Keeping one direction of a positive remainder for a sech-type well in three-dimensional hyperbolic space

(a) A particle in three-dimensional hyperbolic space of curvature −1 has H = −∇² + V with V = −60 sech²r + sech⁴r (ħ²/2m = 1), where r is the distance from a fixed point. E₀ is its lowest energy. Compare V with a solvable potential, then improve that bound by the Cauchy–Schwarz inequality.
(b) As in (a), with V = −60 sech²r + 2 sech⁴r.
(c) As in (a), with V = −60 sech²r + 4 sech⁴r.

Bounds are rounded outwards (lower ones down, upper ones up). Percentages come from the rounded numbers as printed.

(a) The ground state has no node, so work among radial states. Here ∇²ψ = ψ″ + 2ψ′ coth r, with weight sinh²r. Put y = sech²r ∈ (0, 1], so that y′ = −2y tanh r, tanh²r = 1 − y and V = y² − 60y.

With the Pöschl–Teller potential V₀ = −56y, H₀ has levels eₙ = 1 − (6 − 2n)² for n < 3, and a continuum from 1. It has φ = sech⁷r at energy e₀ = −35 and a gap Δ = 20 above it. The remainder P = V − V₀ + 3 is nonnegative,
  V − V₀ + 3 = 3 − 4y + y² = (1 − y)(3 − y) ≥ 0
and dropping it gives E₀ ≥ −35 − 3 = −38.

Keep instead P ≥ |Pφ⟩⟨Pφ|/⟨P⟩ and H₀ ≥ e₀ + Δ(1 − |φ⟩⟨φ|). Their sum exceeds e₀ by at least the lower eigenvalue δ of a 2 × 2 matrix on the span of φ and Pφ, with trace Δ + ⟨P²⟩/⟨P⟩ and determinant Δ⟨P⟩. Averaging over the normalized φ², ⟨yⁿ⁺¹⟩/⟨yⁿ⟩ = 2(n + 6)/(2n + 15), so ⟨y⟩ = 4/5, ⟨y²⟩ = 56/85, ⟨y³⟩ = 896/1615 and ⟨y⁴⟩ = 768/1615. Then
  ⟨P⟩ = ⟨3 − 4y + y²⟩ = 3 − 16/5 + 56/85 = 39/85
  ⟨P²⟩ = ⟨9 − 24y + 22y² − 8y³ + y⁴⟩ = 9 − 96/5 + 1232/85 − 7168/1615 + 768/1615 = 107/323
  trace = 20 + (107/323)/(39/85) = 15355/741 and determinant = 156/17
so E₀ ≥ −38 + δ = −38 + 15355/1482 − √((15355/1482)² − 156/17) > −37.54728. From above, φ itself gives E₀ ≤ −38 + 39/85 = −3191/85 < −37.54117.

Take ψ = (1 + y/6)φ with φ = sech⁷r, so that ψ′/φ = (−7 − 3y/2) tanh r. With the same moments,
  norm = ⟨1 + y/3 + y²/36⟩ = 1 + 4/15 + 14/765 = 983/765
  kinetic = ⟨49 − 28y − 75y²/4 − 9y³/4⟩ = 49 − 112/5 − 210/17 − 2016/1615 = 20993/1615
  potential = ⟨−60y − 19y² − 4y³/3 + y⁴/36⟩ = −48 − 1064/85 − 3584/4845 + 64/4845 = −296728/4845
and E₀ ≤ (20993/1615 − 296728/4845)/(983/765) < −37.54601.

So −37.54728 ≤ E₀ ≤ −37.54601, a gap of 0.0059% of the zero-point energy (21.5). Numerically (uncertified) E₀ ≈ −37.546837. On the same scale the lower bounds −38.00000 and −37.54728 miss it by 2.1% and 0.0021%, and the upper bounds −37.54117 and −37.54601 by 0.026% and 0.0038%. The projection recovers 99.9% of what dropping P lost.

(b) Put y = sech²r ∈ (0, 1], so that y′ = −2y tanh r, tanh²r = 1 − y and V = 2y² − 60y.

With the Pöschl–Teller potential V₀ = −56y, H₀ has levels eₙ = 1 − (6 − 2n)² for n < 3, and a continuum from 1. It has φ = sech⁷r at energy e₀ = −35 and a gap Δ = 20 above it. The remainder P = V − V₀ + 2 is nonnegative,
  V − V₀ + 2 = 2 − 4y + 2y² = 2(1 − y)² ≥ 0
and dropping it gives E₀ ≥ −35 − 2 = −37.

Averaging over the normalized φ², ⟨yⁿ⁺¹⟩/⟨yⁿ⟩ = 2(n + 6)/(2n + 15), so ⟨y⟩ = 4/5, ⟨y²⟩ = 56/85, ⟨y³⟩ = 896/1615 and ⟨y⁴⟩ = 768/1615. Then
  ⟨P⟩ = ⟨2 − 4y + 2y²⟩ = 2 − 16/5 + 112/85 = 2/17
  ⟨P²⟩ = ⟨4 − 16y + 24y² − 16y³ + 4y⁴⟩ = 4 − 64/5 + 1344/85 − 14336/1615 + 3072/1615 = 12/323
  trace = 20 + (12/323)/(2/17) = 386/19 and determinant = 40/17
so E₀ ≥ −37 + δ = −37 + 193/19 − √((193/19)² − 40/17) > −36.88352. From above, φ itself gives E₀ ≤ −37 + 2/17 = −627/17 < −36.88235.

So −36.88352 ≤ E₀ ≤ −36.88235, a gap of 0.0055% of the zero-point energy (21.1). Numerically (uncertified) E₀ ≈ −36.883481. On the same scale the lower bounds −37.00000 and −36.88352 miss it by 0.55% and 0.00018%, and the upper by 0.0054%. The projection recovers 99.97% of what dropping P lost.

(c) Put y = sech²r ∈ (0, 1], so that y′ = −2y tanh r, tanh²r = 1 − y and V = 4y² − 60y.

With the Pöschl–Teller potential V₀ = −56y, H₀ has levels eₙ = 1 − (6 − 2n)² for n < 3, and a continuum from 1. It has φ = sech⁷r at energy e₀ = −35 and a gap Δ = 20 above it. The remainder P = V − V₀ + 1 is nonnegative,
  V − V₀ + 1 = 1 − 4y + 4y² = 4(y − 1/2)² ≥ 0
and dropping it gives E₀ ≥ −35 − 1 = −36.

Averaging over the normalized φ², ⟨yⁿ⁺¹⟩/⟨yⁿ⟩ = 2(n + 6)/(2n + 15), so ⟨y⟩ = 4/5, ⟨y²⟩ = 56/85, ⟨y³⟩ = 896/1615 and ⟨y⁴⟩ = 768/1615. Then
  ⟨P⟩ = ⟨1 − 4y + 4y²⟩ = 1 − 16/5 + 224/85 = 37/85
  ⟨P²⟩ = ⟨1 − 8y + 24y² − 32y³ + 16y⁴⟩ = 1 − 32/5 + 1344/85 − 28672/1615 + 12288/1615 = 431/1615
  trace = 20 + (431/1615)/(37/85) = 14491/703 and determinant = 148/17
so E₀ ≥ −36 + δ = −36 + 14491/1406 − √((14491/1406)² − 148/17) > −35.56863. From above, φ itself gives E₀ ≤ −36 + 37/85 = −3023/85 < −35.56470.

Take ψ = (1 − y/12)φ with φ = sech⁷r, so that ψ′/φ = (3y/4 − 7) tanh r. With the same moments,
  norm = ⟨1 − y/6 + y²/144⟩ = 1 − 2/15 + 7/1530 = 1333/1530
  kinetic = ⟨49 − 119y/2 + 177y²/16 − 9y³/16⟩ = 49 − 238/5 + 1239/170 − 504/1615 = 5411/646
  potential = ⟨−60y + 14y² − 13y³/12 + y⁴/36⟩ = −48 + 784/85 − 2912/4845 + 64/4845 = −38144/969
and E₀ ≤ (5411/646 − 38144/969)/(1333/1530) < −35.56777.

So −35.56863 ≤ E₀ ≤ −35.56777, a gap of 0.0042% of the zero-point energy (20.4). Numerically (uncertified) E₀ ≈ −35.567793. On the same scale the lower bounds −36.00000 and −35.56863 miss it by 2.1% and 0.0041%, and the upper bounds −35.56470 and −35.56777 by 0.015% and 0.00011%. The projection recovers 99.8% of what dropping P lost.